Three proposed lower bounds for three attracting masses, 1, 3 and 3

In the 3D continuum (ħ = 1), three particles with masses 1, 3 and 3 have
H = p₁²/2 + p₂²/6 + p₃²/6 − 1/r₁₂ − 3/r₁₃ − 1/r₂₃.
E is the bottom of the spectrum at zero total momentum, with no exchange symmetry imposed.
Test these claims.
(a) The local energy of exp(−3r₁₂/8 − 9r₁₃/8 − 3r₂₃/4) is at least its value for a large triangle, where the 1/r terms vanish and no cosine exceeds 1: E ≥ (−3/8 − 27/8 − 3/4 − 27/16 − 3/8 − 9/8)/4.
(b) Pair 13 has at least −27/8, and particle 2, with reduced mass 12/7, is bound best when the pair is one point, so E ≥ −27/8 − (12/7)·2²/2.
(c) E is concave in the inverse masses and couplings, so they may be replaced by their means, 5/9 and 5/3. Hall and Post's bound then gives E ≥ −(9/8)·(5/3)²/(5/9).

Final and intermediate bounds are rounded outwards (lower ones down, upper ones up), with their coefficients rounded in the safe direction. Gaps come from the printed bounds.

1. A trial state. Any state's mean energy bounds E from above. Put r₁₂ = x + y, r₁₃ = x + z, r₂₃ = y + z, with volume r₁₂r₁₃r₂₃ dx dy dz. For the weight exp(−αx − βy − γz), let Π = αβγ. In units of 1/Π³, the overlap (the integral of 1) is 2(α + β + γ)(αβ + αγ + βγ) − 4Π, and the integral of 1/r₁₂ is 2α²β² + (α + β + γ)Π. By parts, ψ = e^(−F) has ⟨p²⟩ = ⟨∇²F⟩/2. Take ψ = exp(−r₁₂ − 5r₁₃/2 − 2r₂₃).
ψ² has (α, β, γ) = (7, 6, 9), Π = 378 and overlap 2·22·159 − 4·378 = 5484. 1/r₁₂ gives 2·42² + 8316 = 11844, 1/r₁₃ gives 2·63² + 8316 = 16254 and 1/r₂₃ gives 2·54² + 8316 = 14148.
Then p₁² gives 11844 + (5/2)·16254 = 52479, p₂² gives 11844 + 2·14148 = 40140 and p₃² gives (5/2)·16254 + 2·14148 = 68931. The kinetic energy is (1/2)·52479 + (1/6)·40140 + (1/6)·68931 = 44418 and the net attraction is 11844 + 3·16254 + 14148 = 74754.
Multiplying the exponents by λ gives ⟨H⟩ ≤ 8.0996λ² − 13.631λ. At λ ≈ 0.8415, E ≤ −13.631²/(4·8.0996) ≤ −5.734.

2. A bound that holds. Each of these momenta is conjugate to its pair's separation, and is squared using p₁ + p₂ + p₃ = 0:
k₁₂ = p₁/2 − p₂/2, k₁₂² = p₁²/2 + p₂²/2 − p₃²/4
k₁₃ = 0.7p₁ − 0.3p₃, k₁₃² = 0.7p₁² − 0.21p₂² + 0.3p₃²
k₂₃ = 0.8p₂ − p₃/5, k₂₃² = −0.16p₁² + 0.8p₂² + p₃²/5
The kinetic energy is at least 0.231k₁₂² + 0.599k₁₃² + 0.221k₂₃², term by term:
p₁²: (1/2)·0.231 + 0.7·0.599 − 0.16·0.221 ≤ 1/2
p₂²: (1/2)·0.231 − 0.21·0.599 + 0.8·0.221 ≤ 1/6
p₃²: −(1/4)·0.231 + 0.3·0.599 + 0.2·0.221 ≤ 1/6
As ak² − g/r ≥ −g²/(4a), E ≥ −(1/0.231 + 9/0.599 + 1/0.221)/4 ≥ −5.970.

3. The claims.
(a) comes to −1.922 (rounded down), and is false: the trial state lies at least 3.812 below it. Those exponents are half the cusp values, so −1/(2r₁₂) − 3/(2r₁₃) − 1/(2r₂₃) is left over and the local energy has no lower bound.
(b) comes to −6.804 (rounded down), and is sound. In Jacobi coordinates the kinetic energy has no cross term, and at fixed r₁₃ the outer part can be shared as 1 : 1 between two atoms.
(c) comes to −5.625, and is false: the trial state lies at least 0.109 below it. Concavity runs the other way: the symmetric system is the mean of the six relabellings of this one, so its energy is at least E.

Result: −5.970 ≤ E ≤ −5.734. Relative to the trial state's total binding, 5.734, the gaps are 4.1% (shared kinetic energy) and 18.7% (claim (b)).